A sum of squares for the Majorana–Hubbard model on an infinite decorated chain of four sites per cell

The γᵢ are Hermitian, with γᵢγⱼ + γⱼγᵢ = 2δᵢⱼ, and both fermion parities are allowed. A string is a Hermitian product such as iγ₁γ₂, and squares to 1. H is the sum of h over all shifts of the site numbers by multiples of 4. Enclose the ground-state energy per cell, e₀, for
  (a) h = 2iγ₁γ₂ − 2iγ₁γ₃ − 2iγ₂γ₄ − 2iγ₄γ₆ + γ₄γ₆γ₈γ₁₀
  (b) h = −iγ₁γ₂ + 2iγ₁γ₃ − iγ₂γ₄ + iγ₄γ₆ + 2γ₄γ₆γ₈γ₁₀
  (c) h = −iγ₁γ₂ + 3iγ₁γ₃ + 3iγ₂γ₄ + iγ₄γ₆ + 2γ₁γ₂γ₃γ₄

Bounds are rounded outwards (lower ones down, upper ones up). Unless stated otherwise, percentages come from the rounded numbers as printed.

(a) Giving each term its own lowest eigenvalue, e₀ ≥ −9. The aim is to write the energy as a constant plus squares A†A, whose means cannot be negative. H is unchanged by shifts. Average the ground state over them, and write ≃ between operators that then have equal means. Take
  A₁ = 9 + 2γ₄γ₆γ₈γ₁₀ − 5iγ₈γ₁₀ + 3iγ₉γ₁₀ − 4iγ₁₀γ₁₂
    A₁² = 135 + 36γ₄γ₆γ₈γ₁₀ − 90iγ₈γ₁₀ + 54iγ₉γ₁₀ − 72iγ₁₀γ₁₂ + 20iγ₄γ₆ ≃ 135 + 36γ₄γ₆γ₈γ₁₀ − 70iγ₄γ₆ + 54iγ₁γ₂ − 72iγ₂γ₄
  A₂ = 8iγ₁γ₂ + 2iγ₁γ₃ − 9γ₂γ₃
    A₂†A₂ = 149 − 144iγ₁γ₃ + 36iγ₁γ₂
Let W = 2A₁² + A₂†A₂, and compare it with the energy term by term:
operator | coefficient in W | in 72h
iγ₁γ₂ | 2·54 + 36 = 144 | 144
iγ₁γ₃ | −144 | −144
iγ₂γ₄ | 2·(−72) = −144 | −144
iγ₄γ₆ | 2·(−70) = −140 | −144
γ₄γ₆γ₈γ₁₀ | 2·36 = 72 | 72
1 | 2·135 + 149 = 419 | 0
So 72h ≃ W − 419 − 4iγ₄γ₆. As ⟨W⟩ ≥ 0 and no string's mean exceeds 1 in size, e₀ ≥ (−419 − 4)/72 = −47/8 = −5.875.

For an upper bound, start from the state with iγ₁γ₃ = iγ₄γ₆ = 1, repeated every four sites. With c = cos θ and s = sin θ, U = exp(iθG/2) has U†PU = cP + i·sPG if P anticommutes with G. Apply U, with all its repeats, for
  G = iγ₂γ₃, c₁ = 24/25, s₁ = 7/25
Only products of the fixed strings have nonzero means in the starting state, so ⟨iγ₁γ₂⟩ = −s₁ = −7/25, ⟨iγ₁γ₃⟩ = ⟨iγ₄γ₆⟩ = c₁ = 24/25, ⟨iγ₂γ₄⟩ = 0, ⟨γ₄γ₆γ₈γ₁₀⟩ = −c₁² = −576/625. This gives ⟨h⟩ = 2·(−7/25) − 2·(24/25) − 2·(24/25) − 576/625 = −5.3216.

Hence −5.875 ≤ e₀ ≤ −5.3216, a gap of 10% of the trial energy's depth below the spectrum's mean (at 0). A ring of 16 sites gives −5.641 (uncertified). Of the unrounded lower bound's slack in that ring, in shares rounded to add up, the squares in turn hold 86%, 11%, and the leftover terms 3%.

(b) Term by term, e₀ ≥ −7. Average as before. Take
  A₁ = 2 − 2iγ₄γ₆ + 4iγ₈γ₁₀ − γ₈γ₉ + γ₈γ₁₂
    A₁†A₁ = 26 − 8iγ₄γ₆ + 16iγ₈γ₁₀ + 16γ₄γ₆γ₈γ₁₀ − 8iγ₉γ₁₀ − 8iγ₁₀γ₁₂ ≃ 26 + 8iγ₄γ₆ + 16γ₄γ₆γ₈γ₁₀ − 8iγ₁γ₂ − 8iγ₂γ₄
  A₂ = 1 + iγ₁γ₃
    A₂² = 2 + 2iγ₁γ₃
Let W = A₁†A₁ + 8A₂²:
operator | in W | in 8h
iγ₁γ₂ | −8 | −8
iγ₁γ₃ | 8·2 = 16 | 16
iγ₂γ₄ | −8 | −8
iγ₄γ₆ | 8 | 8
γ₄γ₆γ₈γ₁₀ | 16 | 16
1 | 26 + 8·2 = 42 | 0
So 8h ≃ W − 42. As ⟨W⟩ ≥ 0, e₀ ≥ −21/4 = −5.25.

For an upper bound, start from the state with iγ₁γ₃ = iγ₄γ₆ = −1, repeated every four sites. Apply U, with all its repeats, for
  G = iγ₄γ₅, c₁ = 40/41, s₁ = −9/41
Then ⟨iγ₁γ₂⟩ = −s₁ = 9/41, ⟨iγ₁γ₃⟩ = ⟨iγ₄γ₆⟩ = −c₁ = −40/41, ⟨iγ₂γ₄⟩ = 0, ⟨γ₄γ₆γ₈γ₁₀⟩ = −c₁² = −1600/1681. This gives ⟨h⟩ = −9/41 + 2·(−40/41) − 40/41 + 2·(−1600/1681) = −8489/1681 ≤ −5.0499.

Hence −5.25 ≤ e₀ ≤ −5.0499, a gap of 4.0% of the trial energy's depth below the spectrum's mean (at 0). A ring of 16 sites gives −5.153. The squares hold 78%, 22%.

(c) Term by term, e₀ ≥ −10. Average as before. Take
  A₁ = 11 − 3iγ₁γ₂ + 10iγ₁γ₃ + 5iγ₂γ₄ + 4γ₁γ₂γ₃γ₄ − iγ₃γ₄
    A₁² = 272 − 58iγ₁γ₂ + 260iγ₁γ₃ + 190iγ₂γ₄ + 182γ₁γ₂γ₃γ₄ + 2iγ₃γ₄
  A₂ = 8 + 5iγ₄γ₆ − 2iγ₅γ₆ + 5iγ₆γ₈
    A₂² = 118 + 80iγ₄γ₆ − 32iγ₅γ₆ + 80iγ₆γ₈ ≃ 118 + 80iγ₄γ₆ − 32iγ₁γ₂ + 80iγ₂γ₄
Let W = A₁² + A₂²:
operator | in W | in 90h
iγ₁γ₂ | −58 − 32 = −90 | −90
iγ₁γ₃ | 260 | 270
iγ₂γ₄ | 190 + 80 = 270 | 270
iγ₄γ₆ | 80 | 90
γ₁γ₂γ₃γ₄ | 182 | 180
iγ₃γ₄ | 2 | 0
1 | 272 + 118 = 390 | 0
So 90h ≃ W − 390 + 10iγ₁γ₃ + 10iγ₄γ₆ − 2γ₁γ₂γ₃γ₄ − 2iγ₃γ₄. Thus e₀ ≥ (−390 − 10 − 10 − 2 − 2)/90 = −23/5 = −4.6.

For an upper bound, start from the state with iγ₁γ₃ = iγ₂γ₄ = iγ₅γ₇ = iγ₆γ₈ = −1, repeated every eight sites. Apply U, with all its repeats, in turn for
  G = iγ₈γ₁₂, c₁ = 15/17, s₁ = 8/17
  G = iγ₄γ₈, c₂ = 12/13, s₂ = 5/13
Then ⟨iγ₁γ₂⟩ = ⟨iγ₅γ₆⟩ = 0, ⟨iγ₁γ₃⟩ = ⟨iγ₅γ₇⟩ = −1, ⟨iγ₂γ₄⟩ = ⟨iγ₆γ₈⟩ = −c₁c₂ = −180/221, ⟨iγ₄γ₆⟩ = −c₁s₂ = −75/221, ⟨γ₁γ₂γ₃γ₄⟩ = ⟨γ₅γ₆γ₇γ₈⟩ = c₁c₂ = 180/221, ⟨iγ₈γ₁₀⟩ = −s₁c₂ = −96/221. The terms of h and of its shift by 4 give e₀ ≤ [3·(−1) + 3·(−180/221) − 75/221 + 2·(180/221) + 3·(−1) + 3·(−180/221) − 96/221 + 2·(180/221)]/2 = −1857/442 ≤ −4.2013.

Hence −4.6 ≤ e₀ ≤ −4.2013, a gap of 9.5% of the trial energy's depth below the spectrum's mean (at 0). A ring of 16 sites gives −4.375. The squares hold 2%, 67%, and the leftover terms 31%.